Spectral gap of a quantum graph with twelve vertices and 19 wires

The wires are AB, AC, AK, BD, BI, BJ, CD, CE, CJ, DE, DF, DG, EH, FG, FH, GL, HI, HJ, IJ of length 1. The Hamiltonian is −d²/dx², with ψ continuous and outgoing slopes that add up to zero at each vertex, so λ₁ = 0. Bound the gap λ₂. Does deleting a wire raise it or lower it?

Bounds are rounded outwards (lower ones down, upper ones up). Percentages and ratios come from the printed bounds.

Cutting AK or GL disconnects the graph, so rearrangement compares it only with an interval of the same length 19 (Nicaise): λ₂ ≥ π²/361 ≥ 0.0273.

From above, take ψ linear on each wire, with A = −6, B = −3, C = −2, D = 2, E = 0, F = 5, G = 9, H = 0, I = −3, J = −3, K = −8, L = 12.

wire | ℓ | ∫ψ′² | ∫ψ | ∫ψ²
AB | 1 | 9 | −9/2 | 21
AC | 1 | 16 | −4 | 52/3
AK | 1 | 4 | −7 | 148/3
BD | 1 | 25 | −1/2 | 7/3
BI | 1 | 0 | −3 | 9
BJ | 1 | 0 | −3 | 9
CD | 1 | 16 | 0 | 4/3
CE | 1 | 4 | −1 | 4/3
CJ | 1 | 1 | −5/2 | 19/3
DE | 1 | 4 | 1 | 4/3
DF | 1 | 9 | 7/2 | 13
DG | 1 | 49 | 11/2 | 103/3
EH | 1 | 0 | 0 | 0
FG | 1 | 16 | 7 | 151/3
FH | 1 | 25 | 5/2 | 25/3
GL | 1 | 9 | 21/2 | 111
HI | 1 | 9 | −3/2 | 3
HJ | 1 | 9 | −3/2 | 3
IJ | 1 | 0 | −3 | 9
all | 19 | 205 | −3/2 | 1051/3

With its mean removed, λ₂ ≤ 205/(1051/3 − (−3/2)²/19) = 46740/79849 ≤ 0.5854.

On all such functions, ∫ψ′² − 0.57∫ψ² has the diagonal (2.43, 3.24, 3.24, 4.05, 2.43, 2.43, 2.43, 3.24, 2.43, 3.24, 0.81, 0.81) and the off-diagonals −1.095 for ℓ = 1. Of its pivots 2.43, 2.75, 2.66, 2.99, 1.09, 1.70, −0.249, 23.8, 2.82, 5.36, 0.298, 0.024, one is negative, so these functions' gap exceeds 0.57. The rest of a general ψ vanishes at the vertices, adds its energy without a cross term, and costs at least π². By Cauchy–Schwarz, 1/λ₂ ≤ 1/0.57 + 1/π², so λ₂ ≥ 0.5388. Dividing the wires into equal elements, the same two arguments give:

length | nodes | lower | upper | width/upper | time
1 | 12 | 0.547 | 0.581 | 5.9% | 2 ms
1/2 | 31 | 0.5527 | 0.5606 | 1.4% | 2 ms
1/4 | 69 | 0.5538 | 0.5558 | 0.36% | 4 ms
1/8 | 145 | 0.55408 | 0.55458 | 0.090% | 10 ms

On a wire of length ℓ, a solution of energy k² is fixed by its end values, which allows an exact count. The number of levels below k² is Σ⌊kℓ/π⌋ plus the number of negative Gaussian pivots of the vertex matrix with diagonal Σ cot kℓ and off-diagonals −1/sin kℓ.

Here every kℓ is below π, so only the pivots count.

k | pivots, A to L | count
0.74442 | 3.26, 3.67, 3.55, 3.98, 1.43, 2.24, −0.530, 22.6, 3.70, 6.97, 0.387, 3.3×10⁻⁵ | 1
0.74443 | 3.26, 3.67, 3.55, 3.98, 1.43, 2.24, −0.530, 22.6, 3.70, 6.97, 0.387, −2.1×10⁻⁵ | 2

The count alone gives 0.554161 ≤ λ₂ ≤ 0.554177, and its lower bound is 20 times the first one.

Deleting a wire removes both a connection and some length. The same count is repeated for each wire that lies on a loop.

deleted | trial ψ at its vertices | new λ₂ ≥ | new λ₂ ≤ | change of midpoint
DG | 2, 9 | 0.38477 | 0.38478 | −31%
BD | −3, 2 | 0.42355 | 0.42356 | −24%
FH | 5, 0 | 0.41188 | 0.41189 | −26%
AC | −6, −2 | 0.43500 | 0.43501 | −22%
CD | −2, 2 | 0.46867 | 0.46868 | −15%
FG | 5, 9 | 0.50346 | 0.50347 | −9.1%
AB | −6, −3 | 0.45971 | 0.45973 | −17%
DF | 2, 5 | 0.53979 | 0.53980 | −2.6%
HI | 0, −3 | 0.51959 | 0.51960 | −6.2%
HJ | 0, −3 | 0.52178 | 0.52179 | −5.8%
CE | −2, 0 | 0.52525 | 0.52526 | −5.2%
DE | 2, 0 | 0.52507 | 0.52508 | −5.3%
CJ | −2, −3 | 0.56055 | 0.56057 | +1.2%
BI | −3, −3 | 0.56179 | 0.56180 | +1.4%
BJ | −3, −3 | 0.56491 | 0.56492 | +1.9%
EH | 0, 0 | 0.55402 | 0.55403 | −0.03%
IJ | −3, −3 | 0.56327 | 0.56328 | +1.6%

Among these, the largest rise is 1.9%, for BJ, and the largest fall is 31%, for DG.